The order of the levels of a sum of inverse powers

In the continuum in three dimensions, H = −∇² + V(r) (ħ = 1, mass ½), with V(r) = −1/√r − 0.5/r. A level's label starts with its number of radial nodes plus one. In what order do the lowest levels come, and how short a proof does each step have?

Bounds are rounded outwards (lower ones down, upper ones up), and each staircase's heights away from the curve that it bounds, sometimes with an extra margin. Gaps between levels come from the printed numbers.

At a fixed energy ε, w = √r times the radial function obeys w″ = Qw in the variable ln r, with Q = (ℓ + ½)² + r²(V − ε). By Sturm's theorem its zeros count the sector's levels below ε, and raising Q can only remove zeros. So a staircase above Q can prove that one level is below ε, and a staircase below Q that the next is above. The table lists consecutive levels from a validated integration, with the running number of states, not counting spin. It then gives the gap to the next level, between the middles of their intervals and relative to the lower one's binding energy, a separating ε, and the fewest steps found for the two staircases, with at most 60 each and round radii.

level | E between | states | gap | ε | steps
1s | −0.6720 and −0.6719 | 1 | 44% | −0.5 | 6 + 2
1p | −0.3744 and −0.3743 | 4 | 7.0% | −0.36 | 18 + 38
2s | −0.3482 and −0.3481 | 5 | 22% | −0.29 | 8 + 4
1d | −0.2715 and −0.2714 | 10 | 4.8% | −0.265 | 19 + 30
2p | −0.2585 and −0.2584 | 13 | 5.0% | – | none found
3s | −0.2455 and −0.2454 | 14 | 11% | −0.226 | 18 + 5
1f | −0.21757 and −0.21756 | 21 | 3.6% | −0.214 | 20 + 28
2d | −0.20968 and −0.20967 | 26 | 3.8% | −0.206 | 38 + 48
3p | −0.20169 and −0.20168 | 29 | – | – | –

Three of these pairs of staircases are written out below. On a step of height ±k², let a be k times its length in ln r. Then y = w′/w becomes k(y + k tanh a)/(k + y tanh a) for +k², and k(y − k tan a)/(k + y tan a) for −k². A finite first step starts w at y = k, and the last step adds a zero if it's entered with y < −k. A wall is an infinitely high step, which starts w at zero or ends the count. Each row gives the radius where a step ends, its height (proved in interval arithmetic), a, the new y and the zeros so far. The proof itself uses unrounded a and y.

For 1s < −0.5, Q = 0.25 − 0.5r − r^(3/2) + 0.5r², and a staircase above Q must give at least one zero:
r | height | a | y | zeros
0.53 | 0.26 | – | 0.5099 | 0
1.05 | −0.26 | 0.3486 | 0.2381 | 0
1.65 | −0.79 | 0.4017 | −0.1253 | 0
4.6 | −1.33 | 1.182 | −4.008 | 0
8.8 | 8.47 | 1.888 | 3.893 | 1
∞ | wall | – | – | 1

For 1p > −0.5, Q = 2.25 − 0.5r − r^(3/2) + 0.5r², and a staircase below Q must give no zeros:
r | height | a | y | zeros
24 | 0.0454 | – | 0.2131 | 0
∞ | 160.6744 | – | k ≈ 12.68 | 0

For 2s < −0.29, Q = 0.25 − 0.5r − r^(3/2) + 0.29r², and a staircase above Q must give at least two zeros:
r | height | a | y | zeros
0.57 | 0.26 | – | 0.5099 | 0
1.15 | −0.37 | 0.4269 | 0.1688 | 0
1.9 | −1.17 | 0.5431 | −0.4424 | 0
5.5 | −2.27 | 1.601 | 4.604 | 1
11 | −6.62 | 1.783 | −2.267 | 1
14 | −2.29 | 0.3649 | −6.651 | 1
21.5 | 23.87 | 2.096 | 5.957 | 2
∞ | wall | – | – | 2

For 1d > −0.29, Q = 6.25 − 0.5r − r^(3/2) + 0.29r², and a staircase below Q must give no zeros:
r | height | a | y | zeros
3.5 | 1.5 | – | 1.225 | 0
5.3 | −0.46 | 0.2814 | 0.6758 | 0
14.5 | −1.84 | 1.365 | −1.720 | 0
∞ | 4.75 | – | k ≈ 2.179 | 0

For 3s < −0.226, Q = 0.25 − 0.5r − r^(3/2) + 0.226r², and a staircase above Q must give at least three zeros:
r | height | a | y | zeros
0.175 | 0.3 | – | 0.5477 | 0
0.43 | 0.1 | 0.2843 | 0.4294 | 0
0.65 | −0.2 | 0.1848 | 0.2932 | 0
0.99 | −0.5 | 0.2975 | 0.06775 | 0
1.25 | −1 | 0.2332 | −0.1671 | 0
1.55 | −1.4 | 0.2545 | −0.4930 | 0
1.9 | −1.9 | 0.2806 | −0.9927 | 0
4.4 | −2.5 | 1.328 | 4.810 | 1
5.7 | −6.8 | 0.6750 | 1.099 | 1
7.1 | −8.8 | 0.6515 | −0.9067 | 1
11 | −10.8 | 1.439 | 23.81 | 2
15.5 | −14.2 | 1.292 | 0.4602 | 2
18 | −11.8 | 0.5137 | −1.374 | 2
20.5 | −7.8 | 0.3632 | −2.996 | 2
23 | −1.9 | 0.1586 | −4.930 | 2
27 | 11.3 | 0.5390 | −11.78 | 2
36 | 59.2 | 2.213 | 8.624 | 3
∞ | wall | – | – | 3

For 1f > −0.226, Q = 12.25 − 0.5r − r^(3/2) + 0.226r², and a staircase below Q must give no zeros:
r | height | a | y | zeros
6.4 | 2.11 | – | 1.453 | 0
8.9 | −0.85 | 0.3040 | 0.7785 | 0
18.5 | −2.94 | 1.255 | −1.869 | 0
23.5 | 0.77 | 0.2099 | −3.017 | 0
∞ | 11.38 | – | k ≈ 3.373 | 0